Boundary terms in a cluster bound for the t–J model on the square lattice with diagonal bonds at n = 3/5

Spin-½ electrons move on an infinite two-dimensional lattice, and the operators c are projected so that no site is doubly occupied. The bond vectors, in the lattice basis, are of two types:
  α (sides): (1,0), (0,1), with t = −1, J = 0.3
  β (diagonals): (1,1), (1,−1), with t = −0.25, J = 0.02
Each site has eight bonds.

  H = Σ_bonds [−t T_ij + J(S_i·S_j − (1/4) n_i n_j)],

with T_ij = Σ_σ (c†_iσ c_jσ + h.c.), n_i = n_i↑ + n_i↓ and S_i the spin at i. There are n = 3/5 electrons per site, and e is the ground-state energy per site.

Take the cluster 00 01 02 10 11, with sites numbered 1 to 5 in that order. Sites are named by position, so 10 is the site at (1,0). Which equalities between the means of equivalent operators raise its lower bound on e most, once the weights of H's own terms are optimized?

Bounds are rounded outwards (lower ones down, upper ones up). Gaps and percentages come from the printed numbers.

Averaging a ground state over the lattice's symmetries keeps its energy and gives equivalent terms equal means. So if a cluster operator h has the same total coefficient, for each type of term, as one cell of H − μ Σ n_i, then e − 0.6μ = ⟨h⟩, which is at least the lowest level λ of h over all sectors of particle number and Sᶻ. Each bound has its own best μ, and a cluster's means refer to a mixture of the lowest states of h with the right density. The cluster has the bonds α 12 14 23 25 45, β 15 24 35. Equal weights give
  h = 0.4(T_12 + T_14 + T_23 + T_25 + T_45) + (1/6)(T_15 + T_24 + T_35) + 0.12(S_1·S_2 + S_1·S_4 + S_2·S_3 + S_2·S_5 + S_4·S_5) − 0.03(n_1 n_2 + n_1 n_4 + n_2 n_3 + n_2 n_5 + n_4 n_5) + (1/75)(S_1·S_5 + S_2·S_4 + S_3·S_5) − (1/300)(n_1 n_5 + n_2 n_4 + n_3 n_5) − μ[0.2(n_1 + n_2 + n_3 + n_4 + n_5)],
and e ≥ −1.2720 at μ ≈ 0.00. The largest sector has 30 states. Some of the means that should agree are (uncertified)
  T_12 −0.463, T_14 −0.765, T_23 −0.681, T_25 −0.542, T_45 −0.592;
  S_1·S_2 −0.158, S_1·S_4 −0.064, S_2·S_3 0.013, S_2·S_5 0.028, S_4·S_5 −0.141;
  n_1 n_2 0.282, n_1 n_4 0.150, n_2 n_3 0.270, n_2 n_5 0.294, n_4 n_5 0.228;
  T_15 0.316, T_24 0.259, T_35 −0.407;
  S_1·S_5 −0.231, S_2·S_4 −0.140, S_3·S_5 0.076;
  n_1 n_5 0.390, n_2 n_4 0.299, n_3 n_5 0.379;
  n_1 0.599, n_2 0.572, n_3 0.678, n_4 0.505, n_5 0.646.
The optimized weights, at μ = −0.09, round to
  h = 0.48 T_12 + 0.23 T_14 + 0.4 T_23 + 0.63 T_25 + 0.26 T_45 + 0.2 T_15 + 0.3 T_24 + 0.22 S_1·S_2 + 0.13 S_1·S_4 − 0.09 S_2·S_3 + 0.22 S_2·S_5 + 0.12 S_4·S_5 − 0.11 S_1·S_5 + 0.11 S_2·S_4 + 0.04 S_3·S_5 + 0.1 n_1 n_2 + 0.02 n_1 n_4 + 0.15 n_2 n_3 − 0.33 n_2 n_5 − 0.09 n_4 n_5 + 0.1 n_1 n_5 + 0.2 n_2 n_4 − 0.31 n_3 n_5 − 0.03 n_1 − 0.28 n_2 − 0.02 n_3 − 0.02 n_4 + 0.44 n_5.
With 0, 1, 2, … electrons the lowest levels are about 0.00, −0.93, −1.096, −1.097, −1.095, −0.43. The proved minimum gives e ≥ −1.0971 − 0.09 × 0.6 = −1.1511. A separate certificate, not shown, has less rounded coefficients, and its own minimum over all particle numbers gives −1.1500.

Upper bounds come from trial states. Uncorrelated sites, filled at random, have energy −0.0576. A Fermi sea with one fixed spin direction on each site (a net spin of 0.30 per site) gives e ≤ −0.8536. Separate strips holding 13/16 of the bonds, in matrix-product states of bond dimension 50, give e ≤ −0.8055. A gap is the distance from a lower bound to −0.8536, relative to the energy −0.0576 + 0.8536 = 0.7960 gained over the uncorrelated sites.

If operators F and G are equivalent in the lattice, a multiple of F − G may be added to h, and the best one forces ⟨F⟩ = ⟨G⟩. We write S_ij = ½ c†_i σ c_j + h.c. (σ being the Pauli matrices). For the five types of operator whose means disagree most, among simple ones on up to three orbitals, imposing just the most violated relation gives
  S_1·S_45 − S_5·S_23, with mean 0.080: e ≥ −1.1378;
  n_5 T_34 − n_2 T_34, with mean 0.072: e ≥ −1.1413;
  S_1·S_24 − S_2·S_15, with mean 0.061: e ≥ −1.1398;
  n_2 T_15 − n_1 T_24, with mean 0.057: e ≥ −1.1412;
  n_1 S_2·S_4 − n_2 S_3·S_5, with mean 0.055: e ≥ −1.1335.
Each step below makes such trials and keeps the best, reoptimizing all coefficients. An arrow is a translation, and ~ another symmetry.
step | F | G | their sites | ⟨F⟩, ⟨G⟩ before | both after | lower bound | its rise as a share of the starting gap
1 | n_1 S_2·S_4 | n_2 S_3·S_5 | 00 01 10 → 01 02 11 | 0.024, −0.031 | 0.004 | −1.1335 | 5.6%
2 | n_3 T_24 | n_4 T_35 | 02 01 10 ~ 10 02 11 | 0.182, 0.107 | 0.140 | −1.1292 | 1.5%
3 | n_5 S_2·S_4 | n_2 S_1·S_5 | 11 01 10 ~ 01 00 11 | 0.016, −0.016 | −0.003 | −1.1227 | 2.2%
4 | S_5·S_14 | S_5·S_23 | 11 00 10 ~ 11 01 02 | 0.088, 0.053 | 0.077 | −1.1208 | 0.6%
5 | S_5·S_24 | S_2·S_15 | 11 01 10 ~ 01 00 11 | −0.093, −0.124 | −0.102 | −1.1186 | 0.7%
6 | S_1·S_45 | S_3·S_25 | 00 10 11 ~ 02 01 11 | 0.083, 0.061 | 0.078 | −1.1177 | 0.3%
7 | S_1·S_24 | S_2·S_35 | 00 01 10 → 01 02 11 | −0.089, −0.121 | −0.097 | −1.1148 | 1.0%
8 | S_2·S_34 | S_5·S_34 | 01 02 10 ~ 11 02 10 | 0.054, 0.036 | 0.049 | −1.1143 | 0.2%
9 | n_2 T_34 | n_5 T_34 | 01 02 10 ~ 11 02 10 | 0.158, 0.140 | 0.156 | −1.1137 | 0.2%
10 | n_5 T_14 | n_3 T_25 | 11 00 10 ~ 02 01 11 | −0.344, −0.367 | −0.357 | −1.1128 | 0.3%
11 | n_5 S_2·S_3 | n_3 S_2·S_5 | 11 01 02 ~ 02 01 11 | 0.010, −0.006 | 0.004 | −1.1117 | 0.4%
12 | S_1·S_25 | S_1·S_45 | 00 01 11 ~ 00 10 11 | 0.053, 0.039 | 0.043 | −1.1111 | 0.2%
13 | n_1 T_24 | n_2 T_35 | 00 01 10 → 01 02 11 | −0.073, −0.086 | −0.092 | −1.1104 | 0.2%
14 | n_5 T_12 | n_1 T_45 | 11 00 01 ~ 00 10 11 | −0.347, −0.358 | −0.351 | −1.1102 | 0.1%
15 | n_2 T_14 | n_1 T_25 | 01 00 10 ~ 00 01 11 | −0.347, −0.356 | −0.351 | −1.1099 | 0.1%

At step 3 the largest mismatch, 0.045 between n_2 T_15 and n_5 T_24, would have gained 0.0035, against 0.0065 for the one kept.

Optimizing the weights of H's terms imposes 22 relations and gives −1.1500. Whole families add to that:
family | more relations | lower bound | share of that gap closed
+ S_k·S_ij | 18 | −1.1138 | 12%
+ n_k S_i·S_j | 18 | −1.1207 | 10%
+ n_k T_ij | 18 | −1.1248 | 8.5%
+ n_k n_i n_j | 5 | −1.1473 | 0.9%
+ the families on up to three orbitals together | 59 | −1.1050 | 15%
The single families' largest mismatches at the optimized weights are S_1·S_45 0.099 against S_5·S_23 0.019; n_1 S_2·S_4 0.024 against n_2 S_3·S_5 −0.031; n_5 T_34 0.243 against n_2 T_34 0.171; n_2 n_3 n_4 0.154 against n_3 n_4 n_5 0.143.
The last row took 0.3 s from a warm start, and the 15 chosen relations reach 89% of its gain over their starting point.

The gap 0.2514 of the best bound splits among the terms of H by the difference of their uncertified means:
term | coefficient per site | mean in the bound | in the best trial state | part of the gap
T_ij on α bonds | 2 | −0.522 | −0.393 | 0.258
S_i·S_j on α bonds | 0.6 | 0.013 | 0.080 | 0.040
n_i n_j on α bonds | −0.15 | 0.291 | 0.321 | −0.005
T_ij on β bonds | 0.5 | −0.045 | −0.134 | −0.045
S_i·S_j on β bonds | 0.04 | 0.004 | 0.089 | 0.003
n_i n_j on β bonds | −0.01 | 0.353 | 0.356 | −0.00003

Result: −1.1050 ≤ e ≤ −0.8536, a gap of 32%. The lower bound comes from adding the families on up to three orbitals together, by a separate certificate that is not shown.